Exactly solvable pieces for the spin-1 Heisenberg model on the Kekulé honeycomb lattice, J = (1, 1/3)

Spins 1 sit on the infinite Kekulé honeycomb lattice. Its 2D cell has six sites (A1 to A6), and A6(0,−1) is A6 shifted by (0,−1) cells. Each cell's nine bonds form two symmetry classes:
class 1, J₁ = 1: A1–A2, A1–A4, A2–A3, A3–A6, A4–A5, A5–A6 (making hexagons)
class 2, J₂ = 1/3: A1–A6(0,−1), A2–A5(1,−1), A3–A4(1,0) (making dimers)
H = Σ J Sᵢ·Sⱼ counts each bond once, with ħ = 1. Bound the ground-state energy per site, e.

Decimal bounds are rounded outwards (lower ones down, upper ones up). Gaps and percentages come from the printed numbers.

Let cₖ be the mean of ⟨S·S⟩ over class k. The classes have 1 and 1/2 bonds per site, so e = c₁ + (1/6)c₂. An operator inequality on a small piece, averaged over its symmetry copies, constrains c₁ and c₂ in any state. Minimizing e under such constraints gives a lower bound. A piece's sites are numbered as listed, and a sum of spins shares its letter with its quantum number.

Single bonds allow −2 ≤ c₁, c₂ ≤ 1, so e ≥ −7/3, with the optimum c = (−2, −2).

Stars.
(a) On the two-arm star {A1, A2, A4}, K = S₂+S₃ and T = S₁+K give S₁·K = (1/2)T(T+1) − (1/2)K(K+1) − 1, with minimum −3 at (K, T) = (2, 1) (next −2 at (1, 0), then −1 at (1, 1) and (2, 2)). Its two bonds of class 1 give 2c₁ ≥ −3, which the last optimum's −4 violates.
(b) On the three-arm star {A1, A2, A4, A6(0,−1)}, K = S₂+S₃+S₄ and T = S₁+K give S₁·K = (1/2)T(T+1) − (1/2)K(K+1) − 1, with minimum −4 at (K, T) = (3, 2) (next −3 at (2, 1), then −2 at (1, 0)). Its bonds 1–2, 1–3 (class 1) and 1–4 (class 2) give 2c₁ + c₂ ≥ −4, which the last optimum's −6 violates.
By (a) and (b), e = (1/3)(2c₁) + (1/6)(2c₁ + c₂) ≥ −1 − 2/3 = −5/3, now at c = (−3/2, −1).

Trial states give upper bounds.
Put A2, A4 and A6 down and A1, A3 and A5 up in every cell. Then 6 of 6 and 3 of 3 bonds are antiparallel, so c = (−1, −1) and e ≤ −7/6 < −1.1666.
On each antiparallel bond of class 1, with i up and j down, now apply exp(−2iθ SˣᵢSʸⱼ), and write s = sin θ, u = cos θ. These gates commute, and a partner of spin S shortens a site's mean spin by u^(2S). Summing 2S over a site's partners gives m = 4. With g = uᵐ⁻¹, a gated bond's ⟨S·S⟩ is multiplied by gᵢgⱼ + s(gᵢ + gⱼ), and any other's by u^(2S) for each partner that its ends don't share:
  c₁ = −u⁶ − 2su³
  c₂ = −u⁸
At s = 0.23, c ≈ (−1.2735, −0.8046) and e ≤ −1.4076.
Or isolate the bonds {A1, A2}, {A3, A6} and {A4, A5}, repeated in every cell. Rotation-averaged ground states make all other bonds vanish. So e ≤ (−3 × 2)/6 = −1.

Each row keeps the pieces above it, except in the last column. Gaps run from the exact fractions above to the −1.4076 of the gated state, relative to its magnitude.
pieces added | inequalities kept for these pieces (the strongest for each left side) | e ≥ | gap | e ≥ from these and single bonds
single bonds | 4 | −2.3334 | 66% | −2.3334
stars | 3 | −1.6667 | 18% | −1.6667
Of the inequalities kept in all rows together, one isn't printed above, as no bound in the table needs it.

So −1.6667 ≤ e ≤ −1.4076. The gated state leaves slack 0.4530 in (a) and 0.6484 in (b). Multiplied by 1/3 and 1/6, that is 58% and 42% of the gap of 0.2591. With e ≤ −1.4076, the inequalities above force −1.500 ≤ c₁ ≤ −1.111; −1.778 ≤ c₂ ≤ 0.555. Separable pairs have c₁ ≥ −1, so there are entangled bonds in class 1.

Varying J₂ alone needs no new inequality. The bound is then a broken line:
J₂ | optimal c | e ≥
0 to 1 | (−3/2, −1) | −3/2 − (1/2)J₂
1 to 2 | (−1, −2) | −1 − J₂